Exact dimer ground states of a spin-½ chain with one dimer per cell

Each cell n ∈ ℤ has spins aₙ and bₙ of length ½ (ħ = 1), in that order. With Tₙ = aₙ + bₙ,

H = D + λV, D = Σₙ 0.5 Tₙ², V = Σₙ [aₙ·Tₙ₊₁ + bₙ·Tₙ₊₁ + 2 bₙ₊₁·Tₙ].

Singlets on these dimers have energy 0. Bracket the range −λ₋ ≤ λ ≤ λ₊ in which no state is lower.

Bounds are rounded outwards (lower ones down, upper ones up). Percentages come from the printed bounds.

If C is a spin, or a sum of spins, outside a dimer of total spin T, and has length at most ℓ, then −r T²/2 ≤ C·T ≤ ℓ T²/2, with r = 1 for ℓ = ½ and ℓ + 1 otherwise, the triplet being the worst case. H ≥ 0 as long as each dimer's term in D pays for its terms in λV.

For λ > 0, the terms of V, grouped by dimer, obey (aₙ₋₁ + bₙ₋₁ + bₙ₊₁)·Tₙ + bₙ₊₁·Tₙ ≥ −(5/2 + 1) Tₙ²/2, so λ₊ ≥ 2/7. H is also the sum of the translates of

0.2 T₁² + 0.275 T₂² + 0.025 T₃² + λ[0.65 a₁·T₂ + 0.35 a₂·T₃ + 0.5 b₁·T₂ + 0.5 b₂·T₃ + b₂·T₁ + b₃·T₂],

which on a₁…b₃ first turns negative at |λ| = 0.3178 for total spin 0, 0.30699 for 1 and 0.5580 for 2 (and no sooner for any other), so λ₊ ≥ 0.306.

Any state with ⟨λV⟩ < 0 wins once |λ| > ⟨D⟩/|⟨V⟩|. Trial states that gained little or nothing are left out. As a product state that repeats every cell, couple a₁ with b₂ to a singlet, so that ⟨a₁·b₂⟩ = −3/4. Per cell this has ⟨D⟩ = 3/4 and ⟨V⟩ = −9/4, so λ₊ ≤ 1/3. Matrix-product states of bond dimension χ give λ₊ ≤ 0.9170/2.8501 ≤ 0.3218 (χ = 4) and 0.8972/2.8204 ≤ 0.3182 (χ = 8). The shares printed above for a₁…b₃ are rounded, so its optimized bound below is higher. Sharing each term among its copies in a cluster, equally or optimally, gives these lower bounds on λ₊:

best cluster tried of each length | equal shares | optimized | short of 0.3182 by | time
a₁…b₂ | 0.2499 | 0.2499 | 21% | 0.02 s
b₁…b₃ | 0.260 | 0.271 | 15% | 0.02 s
a₁…b₃ | 0.281 | 0.307 | 3.5% | 0.03 s
a₁…a₄ | 0.281 | 0.307 | 3.5% | 0.04 s
a₁…b₄ | 0.295 | 0.3111 | 2.2% | 0.06 s
b₁…b₅ | 0.277 | 0.3113 | 2.2% | 0.1 s
a₁…b₅ | 0.297 | 0.3156 | 0.82% | 0.3 s
a₁…a₆ | 0.297 | 0.3156 | 0.82% | 0.9 s
a₁…b₆ | 0.301 | 0.3161 | 0.66% | 5 s

So 0.3161 ≤ λ₊ ≤ 0.3182. The lower bound comes from the row a₁…b₆, and the upper from the state with χ = 8, by separate certificates that are not printed.

For λ < 0, the terms of −V, grouped by dimer, obey −(aₙ₋₁ + bₙ₋₁ + bₙ₊₁)·Tₙ − bₙ₊₁·Tₙ ≥ −(3/2 + 1/2) Tₙ²/2, so λ₋ ≥ 1/2.

As a product state that repeats every cell, point a₁, b₁ up. Per cell this has ⟨D⟩ = 1 and ⟨V⟩ = 2, so λ₋ ≤ 1/2. So λ₋ = 1/2 exactly.